Ising model on the breathing pyrochlore lattice, with J₁, J₂, J₃, J₄, J₅ and h

The infinite breathing pyrochlore lattice has sites (0,0,0), (2,2,0), (2,0,2), (0,2,2), repeated with periods (5,5,0), (5,0,5) and (0,5,5), with metric R² = x² + y² + z². Each site has a spin σ = ±1, and H = Σ J σᵢσⱼ − Σ h σᵢ, counting each pair once, with couplings labelled by symmetry class.

class | R² | example | pairs per site
1 | 8 | (0,0,0) to (2,2,0) | 3/2
2 | 18 | (−3,−3,0) to (0,0,0) | 3/2
3 | 38 | (0,0,0) to (5,−3,2) | 6
4 | 50 | (0,0,0) to (−5,5,0) | 3
5 | 58 | (7,−3,0) to (0,0,0) | 3

Bound the ground-state energy per site, E₀, for (J₁, J₂, J₃, J₄, J₅, h) = (−8, 3, 2, −1, −2, 6), (8, −3, 1, −1, −1, 16), (4, −1, −1, −1, 1, 4), (10, −6, 6, 2, 1, 77), (6, 1, 1, 2, 1, 29) and (3, 1, 2, 2, 1, 1).

With spatial averages M = ⟨σ⟩ and C = ⟨σᵢσⱼ⟩, the energy per site is E = (3/2)J₁C₁ + (3/2)J₂C₂ + 6J₃C₃ + 3J₄C₄ + 3J₅C₅ − hM. An inequality that holds in every state of a small cluster can be averaged over all the cluster's symmetry images. That makes it a linear constraint on these moments in any configuration, periodic or not. Below, a, b, c, … are the values on a cluster's sites, in order, and brackets give the classes of their pairs. Each step adds a constraint that the last optimum violates, and minimizes E again. The steps were picked from a wider search, with the final certificate known.

For (−8, 3, 2, −1, −2, 6), E = −6M − 12C₁ + (9/2)C₂ + 12C₃ − 3C₄ − 6C₅. Term by term, E ≥ −87/2 at the moments (M, C₁, C₂, C₃, C₄, C₅) = (1, 1, −1, −1, 1, 1).
On the pair a (−3,−3,0), b (0,0,0) [in class 2], L₁ = ⟨(1−a)(1−b)⟩ = 1 − 2M + C₂ ≥ 0. It was −2 at the last optimum; now linear programming gives E ≥ −75/2 at (0, 1, −1, −1, 1, 1).
On the triangle a (7,−3,0), b (0,0,0), c (2,0,2) [bc in class 1; ac in 3; ab in 5], ⟨(a−b+c)²⟩ = 3 − 2C₁ + 2C₃ − 2C₅ ≥ 1, as the sum is odd, so L₂ = 1 − C₁ + C₃ − C₅ ≥ 0. It was −2; now E ≥ −51/2 at (0, 1, −1, −1, 1, −1).
On (5,−5,0), (0,0,0), (2,0,2) [bc in 1; ac in 3; ab in 4], (a−b+c)² ≥ 1 gives L₃ = 1 − C₁ + C₃ − C₄ ≥ 0. It was −2; now E ≥ −39/2 at (0, 1, −1, −1, −1, −1).
On (−5,2,−3), (0,0,0), (−3,5,2) [all pairs in class 3], (a+b+c)² ≥ 1 gives L₄ = 1 + 3C₃ ≥ 0. It was −2; now E ≥ −35/2 at (0, 1, −1, −1/3, −1/3, −1/3).
On (−3,0,−3), (−3,−3,0), (0,0,0) [all pairs in class 2], (a+b+c)² ≥ 1 gives L₅ = 1 + 3C₂ ≥ 0. It was −2; now E ≥ −33/2 at (1/3, 1, −1/3, −1/3, −1/3, −1/3).
On the regular tetrahedron a (0,−3,−3), b (−3,0,−3), c (−3,−3,0), d (0,0,0) [all pairs in class 2], ⟨(a+b+c+d−1)²⟩ = 5 − 8M + 12C₂ ≥ 1, so L₆ = 1 − 2M + 3C₂ ≥ 0. It was −2/3; now E ≥ −16 at (1/2, 1, 0, −1/3, −1/3, −1/3).
On (−3,−3,0), (0,0,0), (2,0,2) [bc in 1; ab in 2; ac in 3], (a−b+c)² ≥ 1 gives L₇ = 1 − C₁ − C₂ + C₃ ≥ 0. It was −1/3; now E ≥ −15 at (1/2, 1, 0, 0, 0, 0).
The certificate is E + 15 = (3/4)L₁ + 6L₂ + 3L₃ + (9/4)L₆ + 3L₇, in which no term is negative. From above, a search of periodic cells suggests σ = −1 only at (0,0,0), (2,2,0), (2,0,2), (0,2,2), with periods (10,0,0), (0,10,0), (0,0,10) (16-site cell). Per cell 0 of 24, 12 of 24, 48 of 96, 24 of 48 and 24 of 48 pairs are antiparallel, which matches the optimum, so E₀ = −15.
Relative to the ordering energy (a uniformly random configuration’s energy minus this one’s), 15, the gap went 190%, 150%, 70%, 30%, 17%, 10%, 6.7%, 0, and dropping one constraint reopens it to 3.3% (L₁), 50% (L₂), 23% (L₃), 10% (L₆) or 6.7% (L₇). For general couplings the multipliers are (3h − 3J₂ − 12J₃ − 6J₄ − 6J₅)/4 on L₁, −3J₅ on L₂, −3J₄ on L₃, (3J₂ + 12J₃ + 6J₄ + 6J₅ − h)/4 on L₆, 6J₃ + 3J₄ + 3J₅ on L₇ and (−3J₁ − 12J₃)/2 on (1 − C₁). Varying h alone, the proof holds for 5 ≤ h ≤ 15. Below 5 the structure is beaten by σ = −1 only where y ≡ 0 mod 2 (8-site cell), with moments (0, 1, −1/3, −1/3, −1/3, −1/3). Above 15 it is beaten by σ = +1 everywhere, with moments (1, 1, 1, 1, 1, 1).

For (8, −3, 1, −1, −1, 16), E = −16M + 12C₁ − (9/2)C₂ + 6C₃ − 3C₄ − 3C₅. With L₁ to L₇, E ≥ −81/2 at (1, −1, 1, −1/3, 1, 1).
On (0,0,0), (2,2,0) [in class 1], L₈ = ⟨(1−a)(1−b)⟩ = 1 − 2M + C₁ ≥ 0. It was −2; now E ≥ −49/2 at (0, −1, 1, −1/3, 1, 1).
On (7,−3,0), (0,0,0), (2,2,0) [bc in 1; ac in 4; ab in 5], (b+c−a)² ≥ 1 gives L₉ = 1 + C₁ − C₄ − C₅ ≥ 0. It was −2; now E ≥ −37/2 at (0, −1, 1, −1/3, 1, −1).
On (0,0,0), (2,2,0), (2,0,2) [all pairs in class 1], (a+b+c)² ≥ 1 gives L₁₀ = 1 + 3C₁ ≥ 0. It was −2; now E ≥ −107/6 at (1/3, −1/3, 1, −1/3, 1, −1/3).
On the regular tetrahedron a (0,0,0), b (2,2,0), c (2,0,2), d (0,2,2) [all pairs in class 1], ⟨(a+b+c+d−1)²⟩ = 5 − 8M + 12C₁ ≥ 1, so L₁₁ = 1 − 2M + 3C₁ ≥ 0. It was −2/3; now E ≥ −16 at (1/2, 0, 2/3, −1/3, 2/3, 1/3).
On (0,0,0), (5,−3,2) [in class 3], L₁₂ = ⟨(1−a)(1−b)⟩ = 1 − 2M + C₃ ≥ 0. It was −1/3; now E ≥ −31/2 at (1/2, 0, 1, 0, 1, 0).
The certificate is E + 31/2 = (3/2)L₇ + 3L₉ + (7/2)L₁₁ + (9/2)L₁₂ + 3(1 − C₂). Take σ = −1 only at (0,−3,−3), (−3,0,−3), (−3,−3,0), (0,0,0), with periods (10,0,0), (0,10,0), (0,0,10) (16-site cell). Per cell 12 of 24, 0 of 24, 48 of 96, 24 of 48 and 0 of 48 pairs are antiparallel, and the moments are (1/2, 0, 1, 0, 0, 1), so E₀ = −31/2.
Relative to the ordering energy, 31/2, the gap went 161%, 58%, 19%, 15%, 3.2%, 0, and dropping one constraint reopens it to 2.2% (L₇), 19% (L₉), 15% (L₁₁) or 3.2% (L₁₂). The simpler choice of σ = −1 only where y ≡ 0, 7 mod 10 (8-site cell) has moments (0, −1/3, 1, −1/3, −1/3, 1), so the certificate's nonzero term is L₁₂ = 2/3, and it lies (9/2)·(2/3) = 3 above the lower bound.

For (4, −1, −1, −1, 1, 4), E = −4M + 6C₁ − (3/2)C₂ − 6C₃ − 3C₄ + 3C₅. With L₁ to L₁₂, E ≥ −31/2 at (1/2, 0, 1, 1, 1, −1).
On (7,−3,0), (0,0,0) [in class 5], L₁₃ = ⟨(1−a)(1−b)⟩ = 1 − 2M + C₅ ≥ 0. It was −1, but (0, −1/3, 1, 1, 1, −1) still reaches −31/2.
On (0,0,0), (2,2,0), (5,−3,2) [ab in 1; ac, bc in 3], (a+b−c)² ≥ 1 gives L₁₄ = 1 + C₁ − 2C₃ ≥ 0. It was −4/3; now E ≥ −23/2 at (0, −1/3, 1, 1/3, 1, −1).
On (7,0,−3), (5,−5,0), (0,0,0) [ab in 3; bc in 4; ac in 5], (a−b+c)² ≥ 1 gives L₁₅ = 1 − C₃ − C₄ + C₅ ≥ 0. It was −4/3; now E ≥ −8 at (1/2, 0, 1, 1/2, 3/4, 1/4).
On the sites of L₇, (b+c−a)² ≥ 1 gives L₁₆ = 1 + C₁ − C₂ − C₃ ≥ 0. It was −1/2; now E ≥ −29/4 at (1/2, 0, 1/2, 1/2, 3/4, 1/4).
On the tetrahedron a (−3,−3,0), b (0,0,0), c (2,0,2), d (0,2,2) [bc, bd, cd in 1; ab in 2; ac, ad in 3], ⟨(b+c+d−a−1)²⟩ = 5 − 4M + 6C₁ − 2C₂ − 4C₃ ≥ 1, so L₁₇ = 2 − 2M + 3C₁ − C₂ − 2C₃ ≥ 0. It was −1/2; now E ≥ −13/2 at (1/2, 0, 1, 0, 1, 0).
The certificate is E + 13/2 = (1/2)L₁₁ + 3L₁₅ + (3/2)L₁₇. Take σ = −1 only at (0,2,−8), (0,−3,−3), (−3,0,−3), (2,5,−3), (2,−8,0), (−3,−3,0), (0,0,0), (−8,2,0), (0,10,0), (0,2,2), (−3,5,2), (0,5,5), with periods (5,5,10), (−5,10,5), (10,10,−10) (36-site cell). Per cell 30 of 54, 12 of 54, 84 of 216, 36 of 108 and 72 of 108 pairs are antiparallel, and the moments are (1/3, −1/9, 5/9, 2/9, 1/3, −1/3), so −13/2 ≤ E₀ ≤ −37/6. The gap, 3·(1/9) = 1/3, comes from L₁₅ = 1/9. The search did not close it.
Relative to the ordering energy, 37/6, the gap went 151%, 151%, 86%, 30%, 18%, 5.4%, and dropping one constraint widens it to 11% (L₁₁), 70% (L₁₅) or 18% (L₁₇). The simpler choice of σ = −1 only at (−3,0,−3), (5,2,−3), (0,0,0), (−8,0,2), (−3,5,2), (−3,2,5), with periods (10,5,−5), (10,−5,5), (5,10,5) (24-site cell) has moments (1/2, 0, 1/3, 1/3, 1/2, 0), so the certificate's nonzero term is L₁₅ = 1/6, and it lies 3·(1/6) = 1/2 above the lower bound.

For (10, −6, 6, 2, 1, 77), E = −77M + 15C₁ − 9C₂ + 36C₃ + 6C₄ + 3C₅. With L₁ to L₁₇, E ≥ −107/2 at (1/2, 0, 1, 0, −1, 0).
On (0,0,0), (−5,5,0) [in class 4], L₁₈ = ⟨(1−a)(1−b)⟩ = 1 − 2M + C₄ ≥ 0. It was −1; now E ≥ −148/3 at (1/3, −1/9, 7/9, −1/3, −1/3, −1/3).
On the tetrahedron a (0,0,0), b (−5,5,0), c (0,2,2), d (−5,0,5) [ac in 1; bc, cd in 3; ab, ad, bd in 4], ⟨(a+b+c+d−1)²⟩ = 5 − 8M + 2C₁ + 4C₃ + 6C₄ ≥ 1, so L₁₉ = 2 − 4M + C₁ + 2C₃ + 3C₄ ≥ 0. It was −10/9; now E ≥ −95/2 at (1/2, 0, 1, 0, 0, 0).
On a (5,0,−5), b (0,−3,−3), c (5,−5,0), d (7,−3,0), e (2,2,0), f (2,0,2) [cd, ef in 1; ab, ad, ae, bc, be, bf, cf, df in 3; ac, de in 4; af, bd, ce in 5], ⟨(a+b+c+d+e+f−3)²⟩ = 15 − 36M + 4C₁ + 16C₃ + 4C₄ + 6C₅ ≥ 1, so L₂₀ = 7 − 18M + 2C₁ + 8C₃ + 2C₄ + 3C₅ ≥ 0. It was −2; now E ≥ −91/2 at (1/2, 0, 1, 0, 0, 2/3).
The certificate is E + 91/2 = 9L₇ + (29/4)L₁₁ + (37/2)L₁₂ + (13/4)L₁₈ + (1/4)L₁₉ + L₂₀. Take σ = −1 only where 2x + z ≡ 0, 11, 14, 17 mod 20 (16-site cell). Per cell 12 of 24, 0 of 24, 48 of 96, 24 of 48 and 8 of 48 pairs are antiparallel, which matches the optimum, so E₀ = −91/2.
Relative to the ordering energy, 91/2, the gap went 18%, 8.4%, 4.4%, 0, and dropping one constraint reopens it to 1.8% (L₇), 5.2% (L₁₁), 3.7% (L₁₂), 0.50% (L₁₉) or 4.4% (L₂₀). Dropping just L₁₈ costs nothing. As C₅ = 2/3 − (1/6)L₁₁ − (7/3)L₁₂ − (1/6)L₁₈ − (1/6)L₁₉ + (1/3)L₂₀, any configuration within ε of E₀ has 2/3 − (2/3)ε ≤ C₅ ≤ 2/3 + (1/3)ε.

For (6, 1, 1, 2, 1, 29), E = −29M + 9C₁ + (3/2)C₂ + 6C₃ + 6C₄ + 3C₅. With L₁ to L₂₀, E ≥ −341/26 at (5/13, −1/13, −1/13, 2/13, −3/13, −3/13).
On a (2,−3,−5), b (5,0,−5), c (5,−5,0), d (7,−3,0), e (0,0,0), f (2,2,0) [cd, ef in 1; ab in 2; ac, ae, bd, bf in 3; ad, af, bc, be, ce, df in 4; cf, de in 5], ⟨(a+b+c+d+e+f−3)²⟩ = 15 − 36M + 4C₁ + 2C₂ + 8C₃ + 12C₄ + 4C₅ ≥ 1, so L₂₁ = 7 − 18M + 2C₁ + C₂ + 4C₃ + 6C₄ + 2C₅ ≥ 0. It was −18/13; now E ≥ −121/10 at (1/2, 0, 0, 1/5, 1/5, 0).
On a (5,−5,0), b (7,−3,0), c (0,0,0), d (2,2,0), e (5,−3,2), f (2,0,2) [ab, ae, be, cd, cf, df in 1; ef in 2; af, bf, ce, de in 3; ac, bd in 4; ad, bc in 5], ⟨(a+b+c+d+e+f−3)²⟩ = 15 − 36M + 12C₁ + 2C₂ + 8C₃ + 4C₄ + 4C₅ ≥ 1, so L₂₂ = 7 − 18M + 6C₁ + C₂ + 4C₃ + 2C₄ + 2C₅ ≥ 0. It was −4/5; now E ≥ −23/2 at (1/2, 0, 0, 0, 0, 1).
The certificate is E + 23/2 = L₁₁ + (3/4)L₂₁ + (3/4)L₂₂. Take σ = −1 only at (2,5,−3), (0,0,0), (5,−3,2), (−3,2,5), with periods (10,0,0), (0,10,0), (0,0,10) (16-site cell). Per cell 12 of 24, 12 of 24, 24 of 96, 24 of 48 and 24 of 48 pairs are antiparallel, and the moments are (1/2, 0, 0, 1/2, 0, 0), so E₀ = −23/2.
Relative to the ordering energy, 23/2, the gap went 14%, 5.2%, 0, and dropping one constraint reopens it to 5.2% (L₁₁), 6.5% (L₂₁) or 5.2% (L₂₂). The simpler choice of σ = −1 only where x − z ≡ 0 mod 3 (12-site cell) has moments (1/3, −1/9, 1, −1/9, −1/9, 1/9), so the certificate's nonzero terms are L₂₁ = 8/9 and L₂₂ = 8/9, and it lies (3/4)·(8/9) + (3/4)·(8/9) = 4/3 above the lower bound.

For (3, 1, 2, 2, 1, 1), E = −M + (9/2)C₁ + (3/2)C₂ + 12C₃ + 6C₄ + 3C₅. With L₁ to L₂₂, E ≥ −29/2 at (−1/2, −1/3, −1/3, −1/3, −1, −1).
On (0,0,0), (−5,5,0), (−5,0,5) [all pairs in class 4], (a+b+c)² ≥ 1 gives L₂₃ = 1 + 3C₄ ≥ 0. It was −2; now E ≥ −11 at (0, −1/3, −1/3, −1/3, −1/3, −1).
On (0,−3,−3), (7,−3,0), (0,0,0) [ac in 2; ab, bc in 5], (a+b+c)² ≥ 1 gives L₂₄ = 1 + C₂ + 2C₅ ≥ 0. It was −4/3; now E ≥ −9 at (0, −1/3, −1/3, −1/3, −1/3, −1/3).
On a (2,−3,−5), b (5,0,−5), c (2,−5,−3), d (7,0,−3), e (5,−5,0), f (7,−3,0), g (0,0,0), k (2,2,0), l (2,0,2), add these lines, whose means follow the arrows:
  ac + bd + ef + gk + gl + kl → 6C₁
  ab + ce + df → 3C₂
  ad + ae + ag + bc + bf + bk + cf + cg + de + dk + el + fl → 12C₃
  af + ak + be + bg + cd + cl + dl + eg + fk → 9C₄
  al + bl + ck + dg + ek + fg → 6C₅
Over 2⁹ states the least sum is −4, so L₂₅ = 4 + 6C₁ + 3C₂ + 12C₃ + 9C₄ + 6C₅ ≥ 0. It was −8; now E ≥ −5 at (0, −1/3, −1/3, −1/3, −1/3, 1).
The certificate is E + 5 = 2L₄ + (1/2)L₁₁ + (1/2)L₂₃ + (1/2)L₂₅. Take σ = −1 only where 2x + z ≡ 0, 2, 5, 11, 14, 16, 17, 19 mod 20 (16-site cell). Per cell 16 of 24, 0 of 24, 64 of 96, 32 of 48 and 16 of 48 pairs are antiparallel, and the moments are (0, −1/3, 1, −1/3, −1/3, 1/3), so E₀ = −5.
Relative to the ordering energy, 5, the gap went 190%, 120%, 80%, 0, and dropping one constraint reopens it to 35% (L₄), 6.7% (L₂₃) or 80% (L₂₅). Dropping just L₁₁ costs nothing. The simpler choice of σ = −1 only where y ≡ 0 mod 2 (8-site cell) has moments (0, 1, −1/3, −1/3, −1/3, −1/3), so the certificate's nonzero term is L₁₁ = 4, and it lies (1/2)·4 = 2 above the lower bound.

The searches whose results were kept took 2 s.